Casimir bounds for spins 2 on a triangulated polyhedron with 10 vertices

All 10 sites have spin s = 2. H = Σ J Sᵢ·Sⱼ over 24 bonds:
J = 2 on 2–3, 2–6, 2–8, 3–5, 3–6, 5–6, 5–9, 6–7, 6–8, 6–9, 7–8, 7–9
J = −1 on 1–2, 1–3, 1–8, 3–4, 3–8, 3–9, 4–5, 4–9, 7–10, 8–9, 8–10, 9–10
Bound E₀, the lowest of its 9,765,625 energies, by splitting H into solvable pieces.

Bounds are rounded outwards (lower ones down, upper ones up). Gaps, the slack and its shares come from the printed numbers.

If H is a sum of pieces, E₀ is at least the sum of their lowest eigenvalues. S(A) sums the spins on the sites A, so S(A)² = Σ s(s+1) + 2Σ Sᵢ·Sⱼ. Two such spins of sizes a and b, coupled to c (written a ⊗ b → c), have S(A)·S(B) = [c(c+1) − a(a+1) − b(b+1)]/2. Images are under the 6 symmetries generated by (3 8)(4 10)(5 7) and (1 4)(2 5)(8 9).

Minimizing each bond, E₀ ≥ −12×2×2 − 12×2×2×(2 + 1) = −192. That would need S₆·S(2,3,5,7,8,9) = −6×6 = −36, below its minimum −26.

A star is a site with some of its neighbours. A linear program shares the couplings among stars:
  S₆·S(2,3,5,7,8,9) ≥ −2×(12 + 1) = −26
  S₂·S(3,6,8) ≥ −2×(6 + 1) = −14; likewise S₅·S(3,6,9) and S₇·S(6,8,9)
  S₃·S(2,5,6) ≥ −2×(6 + 1) = −14; likewise S₈·S(2,6,7) and S₉·S(5,6,7)
  −S₁·S₂ ≥ −2×2 = −4; likewise S₄·S₅ and S₇·S₁₀
  −S₁·S₃ ≥ −2×2 = −4; likewise S₁·S₈, S₃·S₄, S₄·S₉, S₈·S₁₀ and S₉·S₁₀
  −S₃·S₈ ≥ −2×2 = −4; likewise S₃·S₉ and S₈·S₉
Pairs in several pieces get their full J: 2×1 = 2 on 2–3, 2–6, 3–6 (and pairs equivalent by symmetry). So E₀ ≥ −26 − 3×14 − 3×14 − 3×4 − 6×4 − 3×4 = −158. No weights do better: ⟨Sᵢ·Sⱼ⟩ = 4 on 1–2, 1–3, 1–8, 3–4, 3–8, 3–9, 4–5, 4–9, 7–10, 8–9, 8–10, 9–10; −29/6 on 2–3, 2–8, 3–5, 5–9, 7–8, 7–9; −13/3 on 2–6, 3–6, 5–6, 6–7, 6–8, 6–9 obeys all such inequalities at this energy. But it makes S(2,3,6,8)² = 24 + 2×(−2×29/6 − 3×13/3 + 4) = −40/3, below its minimum 0.

Adding triangles and tetrahedra:
  S₂·S(3,8) ≥ −2×(4 + 1) = −10; likewise S₅·S(3,9) and S₇·S(8,9)
  0.5 S(2,3,6)² ≥ 0; likewise S(2,6,8)², S(3,5,6)², S(5,6,9)², S(6,7,8)² and S(6,7,9)²
  −S₁·S₂ ≥ −2×2 = −4; likewise S₄·S₅ and S₇·S₁₀
  −S₁·S₃ ≥ −2×2 = −4; likewise S₁·S₈, S₃·S₄, S₄·S₉, S₈·S₁₀ and S₉·S₁₀
  −S₃·S₈ ≥ −2×2 = −4; likewise S₃·S₉ and S₈·S₉
Pairs in several pieces get their full J: 2×1 = 2 on 2–3, 2–6, 3–6 (and pairs equivalent by symmetry). Subtract the squares' s(s+1) terms, 9×6 = 54. So E₀ ≥ −3×10 − 3×4 − 6×4 − 3×4 − 54 = −132. Bicliques such as S(3,6)·S(2,5,8,9) gain nothing.

S(A)², S(B)² and S(A)·S(B) commute, so mixed pieces are solvable too, bonded or not:
  2 S₆·S(2,3,5,7,8,9) + (2/5) S(2,3,5,7,8,9)² is least at 2 ⊗ 5 → 3: 2×(−12) + (2/5)×30 = −12
  −(4/5) S(1,9)·S(2,3,8) + (8/15) S(2,3,8)² is least at 4 ⊗ 3 → 7: −(4/5)×12 + (8/15)×12 = −16/5 [3 images]
  −(1/5) S₁·S(2,3,8) + (1/15) S(2,3,8)² is least at 2 ⊗ 3 → 5: −(1/5)×6 + (1/15)×12 = −2/5 [3 images]
  −(4/5) S₂·S₅ ≥ −(4/5)×2×2 = −16/5; likewise S₂·S₇ and S₅·S₇
  −(7/5) S₃·S₈ ≥ −(7/5)×2×2 = −28/5; likewise S₃·S₉ and S₈·S₉
Pairs in several pieces get their full J: −1/5 − 4/5 = −1 on 1–2, 1–3; 16/15 + 4/5 + 2/15 = 2 on 2–3; 4/5 − 4/5 = 0 on 2–5, 2–9; 16/15 + 4/5 + 2/15 − 2×4/5 − 7/5 = −1 on 3–8 (and pairs equivalent by symmetry). Subtract the squares' s(s+1) terms, (39/5)×6 = 234/5. So E₀ ≥ −12 − 3×16/5 − 3×2/5 − 3×16/5 − 3×28/5 − 234/5 = −96.

Any state's mean energy bounds E₀ from above. A collinear state with 2, 5, 7 down frustrates 1–2, 3–6, 4–5, 6–8, 6–9, 7–10 and gives −9×8 − 9×4 + 3×4 + 3×8 = −72. In a coupled state Sᵢ acts as gᵢS(A) (projection theorem), with g = 1 at first. Joining A to B adds the energy K times the product S(A)·S(B), where K = Σ J gᵢgⱼ over the bonds between them:
  Align S(1,4) to 4: g = 1/2.
  Align S(2,5,7) to 6: g = 1/3.
  Align S(3,8,9,10) to 8: g = 1/4, inner bonds −5×1×4 = −20.
  S(2,5,7) with S(3,8,9,10), 6 ⊗ 8 → 6: product (42 − 42 − 72)/2 = −36, K = 6×2×(1/4)×(1/3) − 1×(1/4)×(1/3) = 11/12, energy −33; g scales by (42 − 36)/42 = 1/7 and 6/7.
  S(2,3,5,7,8,9,10) with S₆, 6 ⊗ 2 → 4: product (20 − 42 − 6)/2 = −14, K = 3×2×(1/21) + 3×2×(3/14) = 11/7, energy −22; g scales by (42 − 14)/20 = 7/5 and −2/5.
  S(1,4) with S(2,3,5…10), 4 ⊗ 4 → 8: product (72 − 20 − 20)/2 = 16, K = −2×1×(1/15)×(1/2) − 4×1×(3/10)×(1/2) = −2/3, energy −32/3.
So E₀ ≤ −20 − 33 − 22 − 32/3 = −257/3, with S = 8.

method | certified E₀ | relative gap to −90.855
24 bonds | ≥ −192.000 | 111%
+ 462 stars | ≥ −158.000 | 74%
+ 29 triangles and tetrahedra | ≥ −132.000 | 45%
+ 87 bicliques | ≥ −132.000 | 45%
13 pieces as above | ≥ −96.000 | 5.7%
SDP, ⟨O†O⟩ ≥ 0 for O linear in the spins (12 moments, <0.1 s) | ≥ −122.992 | 35%
SDP, O quadratic (216 moments, 0.1 s) | ≥ −91.579 | 0.80%
collinear | ≤ −72.000 | 21%
coupled | ≤ −85.666 | 5.7%
matrix-product state (80 multiplets kept, S = 8, 3 s) | ≤ −90.855 | 0

Uncertified ⟨Sᵢ·Sⱼ⟩, averaged over images, in the matrix-product state (coupled state in brackets): −0.95 (−0.64) on 1–2, 3.24 (2.93) on 1–3, −3.47 (−3.00) on 2–3, −2.06 (−0.67) on 2–6, −1.43 (−3.00) on 3–6, 3.91 (4.00) on 3–8. The last split's slack, −90.855 + 96 = 5.145, divides among its pieces by how far their means in that state (from unrounded correlations) exceed their minima:
piece | mean | minimum | share with images
−0.8 S(1,9)·S(2,3,8) + (8/15) S(2,3,8)² | −1.98 | −3.2 | 71%
2 S₆·S(2,3,5,7,8,9) + 0.4 S(2,3,5,7,8,9)² | −11.48 | −12 | 10%
−1.4 S₃·S₈ | −5.47 | −5.6 | 8%
−0.8 S₂·S₅ | −3.096 | −3.2 | 6%
−0.2 S₁·S(2,3,8) + (1/15) S(2,3,8)² | −0.311 | −0.4 | 5%